Bottom of the lowest band, from local energies, in an oblique lattice with plane group p2

A particle in the infinite continuum has H = −∇² + V, where

V = −0.8 C₁ − 0.4 C₂
C₁ = cos x
C₂ = cos y

The coordinates are the phases bᵢ·r of the cell's reciprocal basis, so ∇² = ∂x² + 0.5∂x∂y + 2∂y², with energies in units of ħ²b₁²/2m. Reciprocal vectors G = (h, j) have integer entries, and |G|² = h² + 0.5hj + 2j². Bound the least energy E₀, which is measured from V's mean.

Bounds are rounded outwards (lower ones down, upper ones up). Percentages come from the printed numbers.

Term by term, V ≥ v = −(0.8×1 + 0.4×1) = −1.2. To improve on E₀ ≥ −1.2, write H = (∇ + ∇S)†·(∇ + ∇S) + ε, with S real and periodic. Here ε = V + ∇²S − |∇S|² is the local energy of exp(−S). The first term is nonnegative and annihilates exp(−S), so min ε ≤ E₀ ≤ max ε (Barta).

Build S from C₁ and C₂. Each symmetrized wave C below has −∇²C = tC, so its coefficient in ∇Cᵢ·∇Cⱼ is that in CᵢCⱼ times (tᵢ + tⱼ − t)/2.

wave | t | size at most
C₁ | 1 | 1
C₂ | 2 | 1
C₃ = cos(x − y) | 2.5 | 1
C₄ = cos(x + y) | 3.5 | 1
C₅ = cos 2x | 4 | 1
C₆ = cos 2y | 8 | 1

C₁² = 1/2 + (1/2) C₅, so |∇C₁|² = 1/2 − (1/2) C₅
C₁C₂ = (1/2) C₃ + (1/2) C₄, so ∇C₁·∇C₂ = (1/8) C₃ − (1/8) C₄
C₂² = 1/2 + (1/2) C₆, so |∇C₂|² = 1 − C₆

For S = s₁C₁ + s₂C₂, ε has mean −0.5 s₁² − s₂², and its terms include C₁ times −0.8 − s₁ and C₂ times −0.4 − 2 s₂.

The coefficients −0.8 and −0.2 would make ∇²S cancel V. Tuned for a term-by-term estimate, S = −0.45 C₁ − 0.2 C₂ gives
ε = −0.14125 − 0.35 C₁ − 0.0225 C₃ + 0.0225 C₄ + 0.10125 C₅ + 0.04 C₆.
The waves add up to at most 0.5363 in size, so E₀ ≥ −0.678.

Tuned for the true minimum, S = −0.48 C₁ − 0.17 C₂ gives
ε = −0.1441 − 0.32 C₁ − 0.06 C₂ − 0.0204 C₃ + 0.0204 C₄ + 0.1152 C₅ + 0.0289 C₆.
Subdivision proves −0.443 ≤ ε ≤ 0.39 everywhere.

Since min ε is concave in S, it can be maximized numerically, and then proved by subdivision. The listed waves join S in order of their terms' sizes in the last ε above. The shortfall is measured from the upper end of −0.3010822 ≤ E₀ ≤ −0.3010821, which Ritz's method and a Schur complement give in 472 fully symmetric functions (the ground state is positive, so it has that symmetry).

waves in S | rounded coefficients of C₁, C₂ | E₀ ≥ | relative shortfall | time
C₁ and C₂ | −0.48, −0.17 | −0.443 | 47% | 65 ms
+ C₅, C₆ | −0.61, −0.20 | −0.356 | 18% | 53 ms
+ C₃, C₄ | −0.62, −0.19 | −0.332 | 10% | 79 ms
+ 6 more from the previous row's ε | −0.68, −0.20 | −0.3103 | 3.1% | 0.1 s
+ 12 more from the previous row's ε | −0.71, −0.20 | −0.3022 | 0.37% | 0.3 s
+ 24 more from the previous row's ε | −0.71, −0.20 | −0.301111 | 0.0096% | 0.8 s

Add one wave to C₁ and C₂ and optimize again. C₃ with a rounded coefficient of −0.013 gives E₀ ≥ −0.412 (removing 22% of the shortfall), C₄ with 0.010 gives −0.412 (22%), C₅ with 0.031 gives −0.382 (43%) and C₆ with 0.0057 gives −0.408 (25%).

Second-order perturbation theory gives −0.8²×(1/2)/1 − 0.4²×(1/2)/2 ≈ −0.3600, which is provably too low, by about 20% of |E₀|.